Lower bounds from smaller clusters, for t d p̄ K⁻ π⁻

Five point charges move in continuous three-dimensional space, with H = Σ pᵢ²/2mᵢ + Σᵢ<ⱼ qᵢqⱼ/rᵢⱼ and ħ = 1. Particles 1 to 5 are t, d, p̄, K⁻, π⁻, with charges +1, +1, −1, −1, −1 and masses 26.58, 17.75, 8.88, 4.672, 1.321 in muon masses, so that energies are in muonic hartree. Only Coulomb forces act, and nothing decays. E is the bottom of the spectrum, at zero total momentum. Labels such as 13 name groups of particles. Bound E by splitting H.

Bounds are rounded outwards (lower ones down, upper ones up). Gaps, and percentages of them, come from the printed numbers.

If H is split into pieces, E is at least the sum of their ground energies. An attraction −g/r with kinetic energy νk²/2, where the momentum k is conjugate to the separation, has the ground energy −g²/(2ν). An isolated pair has ν = 1/mᵢ + 1/mⱼ:
attracting pairs | g | ν | energy alone
13 | 1 | 1/26.58 + 1/8.88 | −3.328
14 | 1 | 1/26.58 + 1/4.672 | −1.987
15 | 1 | 1/26.58 + 1/1.321 | −0.6292
23 | 1 | 1/17.75 + 1/8.88 | −2.959
24 | 1 | 1/17.75 + 1/4.672 | −1.849
25 | 1 | 1/17.75 + 1/1.321 | −0.6147

Drop the repulsions (12, 34, 35, 45) and divide each particle's kinetic energy equally among its attractions. Rounded down, the pairs get ν₁₃ = 0.06884; ν₁₄ = 0.1195; ν₁₅ = 0.3910; ν₂₃ = 0.07508; ν₂₄ = 0.1257; ν₂₅ = 0.3972, so E ≥ −½[1/0.06884 + 1/0.1195 + 1/0.3910 + 1/0.07508 + 1/0.1257 + 1/0.3972] ≥ −24.623. Better, particle 1 gives all to 13; 2 gives all to 23; 3 gives 0.58 to 13 and 0.42 to 23; 4 gives 0.5 to 14 and 0.5 to 24; 5 gives 0.5 to 15 and 0.5 to 25. Then ν₁₃ = 0.1029; ν₁₄ = ν₂₄ = 0.1070; ν₁₅ = ν₂₅ = 0.3785; ν₂₃ = 0.1036, and E ≥ −½[1/0.1029 + 2 × 1/0.1070 + 2 × 1/0.3785 + 1/0.1036] ≥ −21.674.

At zero total momentum p₁ can be eliminated, and any combination Σcₙpₙ with cⱼ − cᵢ = 1 (and c₁ = 0) is conjugate to the separation of i and j. A semidefinite program picks
k₁₃ = 0.478p₂ + p₃ + 0.287p₄ + 0.306p₅, ν₁₃ = 0.1179
k₁₄ = 0.272p₂ + 0.157p₃ + p₄ + 0.176p₅, ν₁₄ = 0.1595
k₁₅ = 0.042p₂ + 0.026p₃ + 0.027p₄ + p₅, ν₁₅ = 0.405
k₂₃ = −0.544p₂ + 0.456p₃ − 0.183p₄ − 0.162p₅, ν₂₃ = 0.1263
k₂₄ = −0.312p₂ − 0.098p₃ + 0.688p₄ − 0.088p₅, ν₂₄ = 0.1641
k₂₅ = −0.051p₂ − 0.014p₃ − 0.015p₄ + 0.949p₅, ν₂₅ = 0.407
To three decimals, Σνk² is 0.094p₂² + 0.15p₃² + 0.252p₄² + 0.792p₅² + 0.075p₂·p₃ + 0.075p₂·p₄ + 0.076p₂·p₅ + 0.075p₃·p₄ + 0.075p₃·p₅ + 0.075p₄·p₅, and twice the kinetic energy is 0.094p₂² + 0.15p₃² + 0.252p₄² + 0.795p₅² + 0.075p₂·p₃ + 0.075p₂·p₄ + 0.075p₂·p₅ + 0.075p₃·p₄ + 0.075p₃·p₅ + 0.075p₄·p₅. Unrounded, the latter minus the former is positive semidefinite. So E ≥ −½[1/0.1179 + 1/0.1595 + 1/0.405 + 1/0.1263 + 1/0.1641 + 1/0.407] ≥ −16.845.

A triple can also keep part of a repulsion. Each takes a positive part of the kinetic form, which fixes its three ν (rounded here, with their shares of the isolated values; the rest of each is spent in triples that lack that pair). Its energy is at least inf (hφ)/φ for its Hamiltonian h and any φ > 0 (Barta). Here log φ is a polynomial of 255 terms in compactified distances, and Bernstein expansions verify the infimum. With optimized shares:
134: potential −0.35/r₁₃ − 0.49/r₁₄ + 0.51/r₃₄, with ν₁₃ = 0.04687 (31%), ν₁₄ = 0.09187 (37%), ν₃₄ = 0.01254 (3.8%). Its pair 13 alone would have −1.307, and the triple is above −1.3184.
135: potential −0.16/r₁₃ − 0.56/r₁₅ + 0.55/r₃₅, with ν₁₃ = 0.02038 (14%), ν₁₅ = 0.24967 (31%), ν₃₅ = 0.12739 (15%). Its pair 15 alone would have −0.6280, and the triple is above −0.6411.
145: potential −0.2/r₁₄ − 0.44/r₁₅ + 0.45/r₄₅, with ν₁₄ = 0.03967 (16%), ν₁₅ = 0.19199 (24%), ν₄₅ = 0.14676 (15%). Its pair 14 alone would have −0.5042, and the triple is above −0.5075.
234: potential −0.34/r₂₃ − 0.45/r₂₄ + 0.49/r₃₄, with ν₂₃ = 0.05312 (31%), ν₂₄ = 0.09305 (34%), ν₃₄ = 0.00591 (1.8%). Its pair 23 alone would have −1.088, and the triple is above −1.1020.
235: potential −0.14/r₂₃ − 0.46/r₂₅ + 0.45/r₃₅, with ν₂₃ = 0.01980 (12%), ν₂₅ = 0.21354 (26%), ν₃₅ = 0.10329 (12%). Its pair 25 alone would have −0.4955, and the triple is above −0.5055.
245: potential −0.23/r₂₄ − 0.54/r₂₅ + 0.55/r₄₅, with ν₂₄ = 0.04459 (16%), ν₂₅ = 0.24580 (30%), ν₄₅ = 0.11550 (12%). Its pair 24 alone would have −0.5932, and the triple is above −0.6044.
123: potential −0.49/r₁₃ − 0.52/r₂₃ + 0.62/r₁₂, with ν₁₃ = 0.07681 (51%), ν₂₃ = 0.08650 (51%), ν₁₂ = 0.00029 (0.31%). Its pair 13 alone would have −1.563, and the triple is above −1.5811.
124: potential −0.31/r₁₄ − 0.32/r₂₄ + 0.38/r₁₂, with ν₁₄ = 0.07993 (32%), ν₂₄ = 0.08316 (31%), ν₁₂ = 0.00003 (0.032%). Its pair 24 alone would have −0.6157, and the triple is above −0.6242.
No attraction goes to 125. So E ≥ −1.3184 − 0.6411 − 0.5075 − 1.1020 − 0.5055 − 0.6044 − 1.5811 − 0.6242 ≥ −6.885.

From above, 300 correlated Gaussians give E ≤ −5.312, in ball arithmetic. Relative to that energy:
pieces | E ≥ | gap | seconds
pairs, equal shares | −24.623 | 364% | –
pairs, tuned shares | −21.674 | 308% | –
pairs, mixed momenta | −16.845 | 217% | 0.08
triples | −6.885 | 30% | 230
Thus −6.885 ≤ E ≤ −5.312, from the row for triples. Triples close 86% of the gap that pairs leave.

The rest is uncertified. The triples' own trial energies add up to −6.796, so up to about 5.7% of their gap comes from bounding them, and the rest from the splitting. With the repulsions dropped, the best triples would give about −16.2. In the Gaussian state the repulsion is 2.44 (12), 2.18 (34), 0.0109 (35) and 0.0109 (45), or 40% of the pairs' gap of 11.533. Each triple's mean in that state exceeds its bound. The last column is the loss, relative to |E|, of the best splitting without that triple and its copies.
triple | mean | excess, over all copies | loss without it
134 | −1.0516 | 0.2668 | 16%
135 | −0.5188 | 0.1223 | 5.0%
145 | −0.3397 | 0.1678 | 4.0%
234 | −0.7967 | 0.3053 | 14%
235 | −0.3429 | 0.1626 | 3.7%
245 | −0.4577 | 0.1467 | 4.9%
123 | −1.4103 | 0.1708 | 33%
124 | −0.3948 | 0.2294 | 12%

The relaxations' optimal ⟨1/r⟩, beside the Gaussian state's:
pairs | coupling | pairs' optimum | triples' optimum | Gaussians
12 | +1 | dropped | 1.1 | 2.44
13 | −1 | 8.48 | 4.1 | 5.41
14 | −1 | 6.27 | 2.7 | 2.84
15 | −1 | 2.47 | 1.1 | 0.0109
23 | −1 | 7.92 | 3.4 | 3.72
24 | −1 | 6.09 | 2.5 | 3.27
25 | −1 | 2.46 | 1.1 | 0.0109
34 | +1 | dropped | 0.24 | 2.18
35 | +1 | dropped | not resolved | 0.0109
45 | +1 | dropped | not resolved | 0.0109